Ternary alloy on the compressed body-centred tetragonal lattice: how to share the energy among clusters

The infinite compressed body-centred tetragonal lattice consists of the integer points (x, y, z) with all three coordinates even or all odd, with metric R² = 2x² + 2y² + z². Each site holds an atom X, Y or Z. An X or Y has the energy −μ, and a pair of them has V, labelled by its symmetry class and species. Z has no energy.

class | R² | example | pairs per site
1 | 4 | (0,0,0) to (0,0,2) | 1
2 | 5 | (0,0,0) to (1,1,1) | 4

Bound the ground-state energy per site, E₀, for (V₁_XX, V₁_YY, V₁_XY, V₂_XX, V₂_YY, V₂_XY, μ_X, μ_Y) = (5, 3, −1, 1, 4, 2, 13, 10), (10, 6, −3, 8, 5, 2, 23, 8) and (3, −1, 2, 1, 2, 2, 12, 4).

With θ and P the fractions of sites and of ordered pairs that hold those species, the energy per site is E = V₁_XX P₁_XX + V₁_YY P₁_YY + 2V₁_XY P₁_XY + 4V₂_XX P₂_XX + 4V₂_YY P₂_YY + 8V₂_XY P₂_XY − μ_X θ_X − μ_Y θ_Y. If a cluster's energy ε averages to E over its symmetry images, then E₀ ≥ min ε. Equal shares divide each coefficient by the number of such terms in the cluster. Optimized shares, from a linear program, move weight between terms that are congruent under the lattice's symmetries. Consistent marginals also allow differences of congruent products that are not in H, which average to zero too. Every bound is checked exactly on all states. The clusters need not be nested, and a site's letter also stands for its value.

sites | cluster | terms in θ_X, θ_Y, P₁_XX, P₁_YY, P₁_XY, P₂_XX, P₂_YY, P₂_XY | states up to symmetry
4 | a (1,1,−1), b (0,0,0), c (2,0,0), d (1,1,1) | 4, 4, 1, 1, 2, 4, 4, 8 | 36
6 | a (1,1,−1), b (0,0,0), c (2,0,0), d (0,2,0), e (2,2,0), f (1,1,1) | 6, 6, 1, 1, 2, 8, 8, 16 | 126
8 | a (1,−1,−1), b (1,1,−1), c (0,0,0), d (2,0,0), e (1,−1,1), f (1,1,1), g (0,0,2), k (2,0,2) | 8, 8, 4, 4, 8, 12, 12, 24 | 1035

The 4-site cluster can be checked by hand. The table below lists its states up to symmetry, with their sums of the terms in θ_X, θ_Y, P₁_XX, P₁_YY, P₁_XY, P₂_XX, P₂_YY, P₂_XY, and their energies.
For (5, 3, −1, 1, 4, 2, 13, 10), equal shares for (θ_X, θ_Y, P₁_XX, P₁_YY, P₁_XY, P₂_XX, P₂_YY, P₂_XY) are (−13/4, −5/2, 5, 3, −1, 1, 4, 2), which gives ε₁ ≥ −31/4. Adding −(19/20)(aˣ + dˣ) + (19/20)(bˣ + cˣ) + (9/10)(aʸ + dʸ) − (9/10)(bʸ + cʸ) − (1/10)(aʸbˣ + aʸcˣ + bˣdʸ + cˣdʸ) + (1/10)(aˣbʸ + aˣcʸ + bʸdˣ + cʸdˣ) (aˣ is 1 if a holds X, and otherwise 0), which averages to 0, gives ε₁′ ≥ −34/5.
For (10, 6, −3, 8, 5, 2, 23, 8), equal shares are (−23/4, −2, 10, 6, −3, 8, 5, 2), which gives ε₂ ≥ −23/2. Adding −(9/8)(aˣ + dˣ) + (9/8)(bˣ + cˣ) + (21/8)(aʸ + dʸ) − (21/8)(bʸ + cʸ) − (23/16)(aʸbˣ + aʸcˣ + bˣdʸ + cˣdʸ) + (23/16)(aˣbʸ + aˣcʸ + bʸdˣ + cʸdˣ), which averages to 0, gives ε₂′ ≥ −37/4.
For (3, −1, 2, 1, 2, 2, 12, 4), equal shares are (−3, −1, 3, −1, 2, 1, 2, 2), which gives ε₃ ≥ −7. Adding −(4/3)(aˣ + dˣ) + (4/3)(bˣ + cˣ), which averages to 0, gives ε₃′ ≥ −17/3.

abcd | sums of its terms | 4ε₁ | 10ε₁′ | 4ε₂ | 16ε₂′ | ε₃ | 3ε₃′
ZZZZ | 0, 0, 0, 0, 0, 0, 0, 0 | 0 | 0 | 0 | 0 | 0 | 0
ZZZX | 1, 0, 0, 0, 0, 0, 0, 0 | −13 | −42 | −23 | −110 | −3 | −13
ZZZY | 0, 1, 0, 0, 0, 0, 0, 0 | −10 | −16 | −8 | 10 | −1 | −3
ZZXZ | 1, 0, 0, 0, 0, 0, 0, 0 | −13 | −23 | −23 | −74 | −3 | −5
ZZXX | 2, 0, 0, 0, 0, 1, 0, 0 | −22 | −55 | −14 | −56 | −5 | −15
ZZXY | 1, 1, 0, 0, 0, 0, 0, 1 | −15 | −20 | −23 | −55 | −2 | −2
ZZYZ | 0, 1, 0, 0, 0, 0, 0, 0 | −10 | −34 | −8 | −74 | −1 | −3
ZZYX | 1, 1, 0, 0, 0, 0, 0, 1 | −15 | −55 | −23 | −129 | −2 | −10
ZZYY | 0, 2, 0, 0, 0, 0, 1, 0 | −4 | −10 | 4 | 16 | 0 | 0
ZXXZ | 2, 0, 0, 0, 0, 0, 0, 0 | −26 | −46 | −46 | −148 | −6 | −10
ZXXX | 3, 0, 0, 0, 0, 2, 0, 0 | −31 | −68 | −5 | −2 | −7 | −17
ZXXY | 2, 1, 0, 0, 0, 0, 0, 2 | −20 | −24 | −38 | −120 | −3 | −1
ZXYZ | 1, 1, 0, 0, 0, 0, 0, 0 | −23 | −57 | −31 | −148 | −4 | −8
ZXYX | 2, 1, 0, 0, 0, 1, 0, 1 | −24 | −68 | −14 | −75 | −4 | −12
ZXYY | 1, 2, 0, 0, 0, 0, 1, 1 | −9 | −14 | −11 | −49 | −1 | 1
ZYYZ | 0, 2, 0, 0, 0, 0, 0, 0 | −20 | −68 | −16 | −148 | −2 | −6
ZYYX | 1, 2, 0, 0, 0, 0, 0, 2 | −17 | −68 | −23 | −148 | −1 | −7
ZYYY | 0, 3, 0, 0, 0, 0, 2, 0 | 2 | −4 | 16 | 22 | 1 | 3
XZZX | 2, 0, 1, 0, 0, 0, 0, 0 | −6 | −34 | −6 | −60 | −3 | −17
XZZY | 1, 1, 0, 0, 1, 0, 0, 0 | −27 | −68 | −43 | −148 | −2 | −10
XZXX | 3, 0, 1, 0, 0, 2, 0, 0 | −11 | −37 | 35 | 122 | −4 | −16
XZXY | 2, 1, 0, 0, 1, 1, 0, 1 | −28 | −62 | −26 | −85 | −2 | −6
XZYX | 2, 1, 1, 0, 0, 0, 0, 2 | 0 | −26 | 2 | −24 | 0 | −8
XZYY | 1, 2, 0, 0, 1, 0, 1, 1 | −13 | −41 | −23 | −87 | 1 | −1
XXXX | 4, 0, 1, 0, 0, 4, 0, 0 | −16 | −40 | 76 | 304 | −5 | −15
XXXY | 3, 1, 0, 0, 1, 2, 0, 2 | −29 | −56 | −9 | −22 | −2 | −2
XXYX | 3, 1, 1, 0, 0, 2, 0, 2 | −5 | −29 | 43 | 158 | −1 | −7
XXYY | 2, 2, 0, 0, 1, 1, 1, 2 | −14 | −35 | −6 | −24 | 1 | 3
XYYX | 2, 2, 1, 0, 0, 0, 0, 4 | 6 | −18 | 10 | 12 | 3 | 1
XYYY | 1, 3, 0, 0, 1, 0, 2, 2 | 1 | −14 | −3 | −26 | 4 | 8
YZZY | 0, 2, 0, 1, 0, 0, 0, 0 | −8 | −2 | 8 | 116 | −3 | −9
YZXY | 1, 2, 0, 1, 0, 0, 0, 2 | −5 | 13 | 1 | 60 | −2 | −2
YZYY | 0, 3, 0, 1, 0, 0, 2, 0 | 14 | 44 | 40 | 202 | 0 | 0
YXXY | 2, 2, 0, 1, 0, 0, 0, 4 | −2 | 28 | −6 | 4 | −1 | 5
YXYY | 1, 3, 0, 1, 0, 0, 2, 2 | 17 | 59 | 33 | 146 | 1 | 7
YYYY | 0, 4, 0, 1, 0, 0, 4, 0 | 36 | 90 | 72 | 288 | 3 | 9

For (5, 3, −1, 1, 4, 2, 13, 10), take species Y where z ≡ 0 mod 5; species X for 2, 3; otherwise species Z (5-site cell). Its moments (θ_X, θ_Y, P₁_XX, P₁_YY, P₁_XY, P₂_XX, P₂_YY, P₂_XY) are (2/5, 1/5, 0, 0, 1/5, 1/5, 0, 0), so E₀ ≤ −34/5. The table gives a lowest state of each cluster under equal shares, and its lower bounds. Gaps, in brackets, are relative to the ordering energy (a uniformly random configuration’s energy minus this one’s), −3 + 34/5 = 19/5. Consistent marginals gain nothing over optimized shares on these clusters.

sites | lowest state | equal | optimized
4 | ZXXX | −31/4 (25%) | −34/5
6 | ZXXXXX | −53/6 (54%) | −34/5
8 | XXXXZZYY | −49/6 (36%) | −34/5

So E₀ = −34/5. On 4 sites equal shares pick ZXXX, which, averaged over the cluster's symmetries, gives ⟨bˣ⟩ = 1 but ⟨aˣ⟩ = 1/2, although these are congruent.

For (10, 6, −3, 8, 5, 2, 23, 8), take species Y where z ≡ 0 mod 4; species X for 2; otherwise species Z (4-site cell). Its moments are (1/4, 1/4, 0, 0, 1/4, 0, 0, 0), so E₀ ≤ −37/4. Gaps, in brackets, are relative to the ordering energy, −5/3 + 37/4 = 91/12. Consistent marginals gain nothing over optimized shares on these clusters.

sites | lowest state | equal | optimized
4 | ZXXZ | −23/2 (30%) | −37/4
6 | ZXXXXZ | −46/3 (80%) | −37/4
8 | XXZZYYXX | −37/3 (41%) | −37/4

So E₀ = −37/4.

For (3, −1, 2, 1, 2, 2, 12, 4), take species Z where z ≡ 0 mod 3; otherwise species X (3-site cell). Its moments are (2/3, 0, 1/3, 0, 0, 1/3, 0, 0), so E₀ ≤ −17/3. Gaps, in brackets, are relative to the ordering energy, −14/9 + 17/3 = 37/9. Consistent marginals gain nothing over optimized shares on these clusters.

sites | lowest state | equal | optimized
4 | ZXXX | −7 (32%) | −17/3
6 | ZXXXXZ | −8 (57%) | −17/3
8 | XXZZXXXX | −37/6 (12%) | −17/3

So E₀ = −17/3.

The linear programs for the two largest clusters took 0.05 s on 6 sites and 0.5 s on 8 sites.